Which solvable potential comes closest to a charge with two screening lengths?

In the continuum in three dimensions, H = −½∇² + V(r) in atomic units, with V(r) = −(30e^(−r) + 2e^(−10r))/r. With n radial nodes, bound the levels (n = 0, ℓ = 3), (n = 1, ℓ = 2), (n = 2, ℓ = 1) and (n = 3, ℓ = 0) by pointwise comparison with solvable potentials. Errors, in brackets, are relative to the binding energy.

Bounds are rounded outwards (lower ones down, upper ones up). Errors and the gap come from the printed numbers.

Let U be V plus the centrifugal term. If U − W ≥ c everywhere, min–max puts each level above c plus W's level, and U − W ≤ c puts it below. Each c is proved in interval arithmetic, for rounded parameters. Only some of the forms tried are listed. On each side the last is the best, leaving aside any that barely improves on a simpler one. Errors are measured from the middle of the node count's interval.

For n = 0, ℓ = 3, U = −(30e^(−r) + 2e^(−10r))/r + 6/r², and a validated node count gives −5.8969 < E < −5.8968.
- The Eckart form, W = ½[s(s − 1)α²/sinh²(αr) − bα coth(αr)], has the level ½[−b²/(2n + 2s)² − α²(n + s)²] if b > 2α(n + s)². With α = 0.97, s = 3.93 and b = 56.9: W = 5.417184705/sinh²(0.97r) − 27.5965 coth(0.97r) and U − W ≥ 27.5518, tightest at r ≈ 0.31. Adding ½[−(56.9/7.86)² − 3.8121²] ≈ −33.4690 gives E ≥ −5.918 (0.36%).
- The Coulomb form, W = ½[s(s − 1)/r² − b/r], has the level ½[−b²/(2n + 2s)²]. With s = 4 and b = 52.6: W = 6/r² − 26.3/r and U − W ≤ 16.386, tightest at r ≈ 0.61. Adding ½[−(52.6/8)²] ≈ −21.615 gives E ≤ −5.22 (11%).
- Eckart, with α = 0.96, s = 4 and b = 58.7: W = 5.5296/sinh²(0.96r) − 28.176 coth(0.96r) and U − W ≤ 28.4929, tightest at r ≈ 0.56. Adding ½[−(58.7/8)² − 3.84²] ≈ −34.2923 gives E ≤ −5.799 (1.7%).
- From above, the search found no gain from moving s away from 4 in the Coulomb form.
The gap is 2.0%. This is how far the two best curves lie from U:
r | 0.29 | 0.45 | 0.67 | 0.96 | 1.3
probability inside r | 2% | 15% | 50% | 85% | 98%
Eckart, below | 0.001 | 0.014 | 0.015 | 0.021 | 0.068
Eckart, above | 0.656 | 0.044 | 0.022 | 0.116 | 0.160

For n = 1, ℓ = 2, U = −(30e^(−r) + 2e^(−10r))/r + 3/r², and a validated node count gives −6.9473 < E < −6.9472.
- Eckart, with α = 0.97, s = 2.93 and b = 57.8: W = 2.660347705/sinh²(0.97r) − 28.033 coth(0.97r) and U − W ≥ 27.3076, tightest at r ≈ 0.85. Adding ½[−(57.8/7.86)² − 3.8121²] ≈ −34.3044 gives E ≥ −6.997 (0.72%).
- Coulomb, with s = 3 and b = 52.6: W = 3/r² − 26.3/r and U − W ≤ 16.386, tightest at r ≈ 0.61. Adding ½[−(52.6/8)²] ≈ −21.615 gives E ≤ −5.22 (25%).
- Eckart, with α = 0.92, s = 3 and b = 58.6: W = 2.5392/sinh²(0.92r) − 26.956 coth(0.92r) and U − W ≤ 27.07, tightest at r ≈ 0.51 and 4.6. Adding ½[−(58.6/8)² − 3.68²] ≈ −33.599 gives E ≤ −6.52 (6.1%).

For n = 2, ℓ = 1, U = −(30e^(−r) + 2e^(−10r))/r + 1/r², and a validated node count gives −7.718 < E < −7.717.
- Eckart, with α = 1, s = 1.94 and b = 59.4: W = 0.9118/sinh²(r) − 29.7 coth(r) and U − W ≥ 28.277, tightest at r ≈ 0.10 and 0.86. Adding ½[−(59.4/7.88)² − 3.94²] ≈ −36.173 gives E ≥ −7.90 (2.4%).
- Coulomb, with s = 2 and b = 52.5: W = 1/r² − 26.25/r and U − W ≤ 16.304, tightest at r ≈ 0.61. Adding ½[−(52.5/8)²] ≈ −21.533 gives E ≤ −5.22 (32%).
- Eckart, with α = 0.9, s = 2 and b = 58.7: W = 0.81/sinh²(0.9r) − 26.415 coth(0.9r) and U − W ≤ 26.456, tightest at r ≈ 0.47 and 6.5. Adding ½[−(58.7/8)² − 3.6²] ≈ −33.399 gives E ≤ −6.94 (10%).

For n = 3, ℓ = 0, U = −(30e^(−r) + 2e^(−10r))/r, and a validated node count gives −8.135 < E < −8.134.
- Eckart, with α = 1.1, s = 0.99 and b = 62.9: W = −0.0059895/sinh²(1.1r) − 34.595 coth(1.1r) and U − W ≥ 32.121, tightest at r ≈ 0.84. Adding ½[−(62.9/7.98)² − 4.389²] ≈ −40.696 gives E ≥ −8.58 (5.5%).
- Coulomb, with s = 1 and b = 52.5: W = −26.25/r and U − W ≤ 16.304, tightest at r ≈ 0.61. Adding ½[−(52.5/8)²] ≈ −21.533 gives E ≤ −5.22 (36%).
- Eckart, with α = 0.88, s = 1 and b = 58.4: W = −25.696 coth(0.88r) and U − W ≤ 25.703, tightest at r ≈ 0.50 and ∞. Adding ½[−(58.4/8)² − 3.52²] ≈ −32.840 gives E ≤ −7.13 (12%).

By these comparisons, the step from (n = 3, ℓ = 0) up to (n = 2, ℓ = 1) is between −0.8 and 1.7, which leaves their order open.